A particle in a floor plan of 15 rectangles

· · · A · ·
B C D E · ·
· · F G H I
J K L M · ·
· · N O · ·

The columns are 2, 2, 2, 1, 2 and 1 wide, and the rows, from the top, 1, 2, 1, 2 and 2 high. Bound the lowest eigenvalue λ of the continuum −∇² in the lettered region, with ψ = 0 on its walls. Is the five-point finite-difference eigenvalue a bound here?

Bounds are rounded outwards (lower ones down, upper ones up). Gaps and percentages come from the printed bounds.

Enlarging the region lowers λ, so the enclosing 10×8 box gives λ ≥ π²(1/100 + 1/64) ≥ 0.2529. Rounding it into a disc of the same area 41 also lowers it (Faber–Krahn), so λ ≥ 2.4048²π/41 ≥ 0.4431. Along a wall-to-wall chord of length ℓ, the kinetic energy is at least π²/ℓ² per unit probability. Summed over the axis-parallel chords through a point, 1/ℓ² is 1/64 + 1/49 = 113/3136 in E and M; 1/49 + 1/49 = 2/49 in D and L; 1/64 + 1/36 = 25/576 in G; 1/49 + 1/36 = 85/1764 in F; 1/64 + 1/9 = 73/576 in O; 1/49 + 1/9 = 58/441 in N; and no less in A, B, C, H, I, J and K. So λ ≥ 113π²/3136 ≥ 0.3556.

The inscribed 3×7 rectangle DEFGLMNO gives λ ≤ 58π²/441 ≤ 1.299. A better trial state mixes the normalized ground states of three rectangles, each extended by zero: u₁ on DEFGLMNO (3×7, level 1.299), u₂ on BCDE (7×2, level 2.669) and u₃ on JKLM (7×2, level 2.669). Where they overlap, (∫uᵢuⱼ, ∫∇uᵢ·∇uⱼ) is (0.144, 0.0581) for u₁u₂; (0.323, 0.131) for u₁u₃. These are rounded to the safe side, and ψ = 10u₁ + u₂ + 2u₃ has ∫ψ² ≥ 120.8 and ∫|∇ψ|² ≤ 149.647, so λ ≤ 1.239.

Hersch's method gives each shared edge its own number p, and adds p∫ψ² over that edge to the energy on one side and −p∫ψ² on the other, which changes nothing in total. Each rectangle then separates into intervals with these Robin coefficients at their ends (∞ at walls), and λ is at least the lowest rectangle's level. The table gives each interval's two coefficients and its ground state, with rounded constants and coordinates measured within the rectangle, and adds up the exact levels, each rounded down.

rectangle | x ends: ground state | y ends: ground state | level ≥
A | (∞, ∞): sin(πx) | (−2.99, ∞): sinh(2.97(1−y)) | 9.869 − 8.848 = 1.021
B | (∞, −1.22): sinh(1.20x) | (∞, ∞): sin(πy/2) | −1.441 + 2.467 = 1.026
C | (1.22, −1.2): sinh(1.20x + 2.4) | (∞, ∞): sin(πy/2) | −1.440 + 2.467 = 1.027
D | (1.2, 0.5): sin(0.781x + 0.58) | (−0.2, ∞): sin(0.632(2−y)) | 0.610 + 0.399 = 1.009
E | (−0.5, ∞): sin(1.17(1−x)) | (−0.66, 2.99): sinh(0.577(2−y) + 0.20) | 1.358 − 0.333 = 1.025
F | (∞, 0.64): sin(1.06x) | (−0.25, 0.2): cosh(0.319(1−y) + 0.74) | 1.118 − 0.102 = 1.016
G | (−0.64, 2.97): sin(0.490(1−x) + 0.16) | (0.21, 0.66): cos(0.879y − 0.23) | 0.239 + 0.772 = 1.011
H | (−2.97, 2.99): sinh(2.97(2−x) + 2.8) | (∞, ∞): sin(πy) | −8.821 + 9.869 = 1.048
I | (−2.99, ∞): sinh(2.97(1−x)) | (∞, ∞): sin(πy) | −8.848 + 9.869 = 1.021
J | (∞, −1.22): sinh(1.20x) | (∞, ∞): sin(πy/2) | −1.441 + 2.467 = 1.026
K | (1.22, −1.2): sinh(1.20x + 2.4) | (∞, ∞): sin(πy/2) | −1.440 + 2.467 = 1.027
L | (1.2, 0.62): cos(0.813x − 0.98) | (0.6, 0.25): cos(0.594y − 0.79) | 0.661 + 0.353 = 1.014
M | (−0.62, ∞): sin(1.03(1−x)) | (0.28, −0.21): sinh(0.151y + 0.60) | 1.057 − 0.023 = 1.034
N | (∞, 0.75): sin(1.09x) | (∞, −0.6): sinh(0.395y) | 1.182 − 0.157 = 1.025
O | (−0.75, ∞): sin(0.845(1−x)) | (∞, −0.28): sin(0.550y) | 0.713 + 0.302 = 1.015

Hence λ ≥ 1.009, set by D. Subdividing tightens this. Each row below uses the optimal p on its grid for the lower bound, and Rayleigh–Ritz with piecewise biquadratic functions for the upper one. Graded parts grow as 1:3:5:… from both ends.

parts per side | numbers p | functions | lower | upper | gap/upper | time
1 | 17 | 35 | 1.017 | 1.127 | 9.8% | 7 ms
2 equal | 94 | 189 | 1.041 | 1.111 | 6.3% | 20 ms
4 equal | 428 | 857 | 1.070 | 1.105 | 3.2% | 40 ms
8 equal | 1816 | 3633 | 1.086 | 1.102 | 1.5% | 0.2 s
8 graded | 1816 | 3633 | 1.0931 | 1.1003 | 0.65% | 0.2 s
16 graded | 7472 | 14945 | 1.0979 | 1.1000 | 0.19% | 0.9 s

The certificate's 1.009 closes 86% of the gap between Faber–Krahn's 0.4431 and the upper bound 1.1000.

On a box, the five-point Laplacian always underestimates λ. On this region it gives, in floating point:

spacing | inner points | eigenvalue | verdict
1/2 | 121 | 1.1293 | too high
1/3 | 304 | 1.1210 | too high
1/4 | 569 | 1.1157 | too high
1/6 | 1345 | 1.1099 | too high
1/8 | 2449 | 1.1070 | too high
1/12 | 5641 | 1.1043 | too high
1/16 | 10145 | 1.1029 | too high

So it is not a lower bound here.